One electron on the bare nuclei of C₃H₇FSi (SMILES FC1([SiH3])CC1)

The 12 nuclei of C₃H₇FSi are fixed by this idealized Z-matrix, in bohr and degrees:
F1
C2 F1 2.63
Si3 C2 3.54 F1 116.1
C4 C2 2.84 F1 115.2 Si3 146
C5 C4 2.84 C2 60 F1 106
H6 Si3 2.81 C2 111.3 F1 61
H7 Si3 2.81 C2 111.3 F1 −61
H8 Si3 2.81 C2 110.3 F1 180
H9 C4 2.05 C2 117.2 C5 −108
H10 C4 2.05 C2 120.1 C5 107
H11 C5 2.05 C2 117.2 C4 108
H12 C5 2.05 C2 120.1 C4 −107
One nonrelativistic electron in ℝ³ has H = −½Δ − Σ Zᵢ/rᵢ in atomic units. We enclose the deepest levels of this ion, C₃H₇FSi⁴⁷⁺.

Bounds are rounded outwards (lower ones down, upper ones up). Percentages come from the printed numbers.

Near a nucleus Z, the other 11 attract by Φ + U₁ + U₂ + …, where the multipole Uₗ has the angular mean square (Mₗrˡ)²/(2l+1), so M₁ is the field. Its 1s level should be near e = −Z²/2 − Φ. Distances are shown rounded, but all sums use them unrounded.
F1: Φ = 6/2.63 + 14/5.26 + 2×6/4.62 + 2×1/6.26 + 1/7.56 + 1/4.93 + 1/6.38 + 1/4.94 + 1/6.39 ≈ 8.711, so e ≈ −49.211. The fields, 0.87 from C2, 0.51 from Si3, 0.28 from C4, 0.28 from C5 and 7 more, combine to M₁ = 1.87; M₂ = 0.447 and M₃ = 0.132.
Si3: Φ = 9/5.26 + 6/3.54 + 6/5.51 + 6/5.52 + 3×1/2.81 + 1/7.22 + 1/5.74 + 1/7.23 + 1/5.76 ≈ 7.275, so e ≈ −105.275. The fields, 0.48 from C2, 0.33 from F1, 0.20 from C4, 0.20 from C5 and 7 more, combine to M₁ = 1.06; M₂ = 0.193 and M₃ = 0.076.

Cutting space into disjoint balls and their exterior, with Neumann conditions, lowers every level. For a nucleus alone in a ball of radius d, the slopes of hydrogen's regular s and p solutions at Zd give floors, in units of Z²: Si (d = 1) has its first two levels above −0.501×196 and −0.127×196; F (d = 1.1) has its first two levels above −0.501×81 and −0.142×81; C (d = 0.7) has no level under −0.522×36; H (d = 0.6) has no level under −2.557. In C2's ball the others attract by at most Σ Z/(distance − 0.7) ≈ 9/1.93 + 14/2.84 + 2×6/2.14 + 2×1/4.56 + 1/4.53 + 2×1/3.49 + 2×1/3.56, which rounds up to 17.0. The exterior's potential is harmonic, so it is lowest on some ball's surface. For each ball, here are that attraction, the floors under its first two levels, and the floor under the potential on its surface.
ball | others | first | second | surface
F1 | 12.2 | −52.8 | −23.8 | −20.4
C2 | 17.0 | −35.8 | – | −25.6
Si3 | 9.6 | −107.8 | −34.5 | −23.6
C4, C5 | 13.4 | −32.2 | – | −22.0
H10 (the worst H) | 13.0 | −15.6 | – | −14.7
So at most 2 levels lie under ρ = −35.8, set by C2's first level, and the ground energy is at least −107.8, against −1152 for the united atom. The balls tried give no ρ a full hartree above the 1s levels of C, so those aren't enclosed.

With that count, Temple's lower bound lies about σ²/(−35.8 − e) under the energy of a trial function with variance σ². A plain 1s has σ² ≈ M₁²/Z² + 9M₂²/2Z⁴ + 45M₃²/Z⁶. The factor 1 + Σ Uₗ(1/(lZ²) + r/((l+1)Z)), over l ≤ L, cancels those multipoles and gains about 9M₁²/4Z⁴ + 15M₂²/2Z⁶ + 525M₃²/8Z⁸.
F1: σ² ≈ 1.87²/81 + 0.447²/1458 + 0.132²/11810 ≈ 0.043, and with every remainder bounded it is at most 0.044, costing 0.044/13.4 = 0.0033. Polarizing gains 0.0012 + 2.8×10⁻⁶ + 2.7×10⁻⁸, and leaves σ² ≤ 0.00020, 1.3×10⁻⁵, 1.1×10⁻⁵ for L = 1, 2, 3.
Si3: σ² ≈ 1.06²/196 + 0.193²/8537 + 0.076²/167323 ≈ 0.0057, and with every remainder bounded it is at most 0.0058, costing 0.0058/69.5 = 8.3×10⁻⁵. Polarizing gains 6.6×10⁻⁵ + 3.7×10⁻⁸ + 2.6×10⁻¹⁰, and leaves σ² ≤ 5.0×10⁻⁶, 6.9×10⁻⁸, 3.2×10⁻⁸ for L = 1, 2, 3.

Lehmann's method treats the 2 functions together: if (H−λ)(H−ρ) is negative on the span of m of them, m levels lie between λ and ρ. Terms between sites are bounded by Cauchy–Schwarz. This and Ritz's upper bounds take 0.2 s of interval arithmetic. The table has each level's enclosure without polarization, its widths before rounding as L grows, and the best enclosure.
level | near | L=0 | widths at L=1, 2, 3 | best | width/Φ
1 | Si3 | [−105.274918, −105.274834] | 7×10⁻⁸, 9×10⁻¹⁰, 4×10⁻¹⁰ | [−105.274900677, −105.274900675] | 3×10⁻⁸%
2 | F1 | [−49.2142, −49.2109] | 1×10⁻⁵, 9×10⁻⁷, 7×10⁻⁷ | [−49.2121138, −49.2121130] | 9×10⁻⁶%

To more digits F1's e is in [−49.2109102, −49.2109101], so level 2 lies between 0.00120 and 0.00121 below it. The balls' −107.8 was 2.4% too low.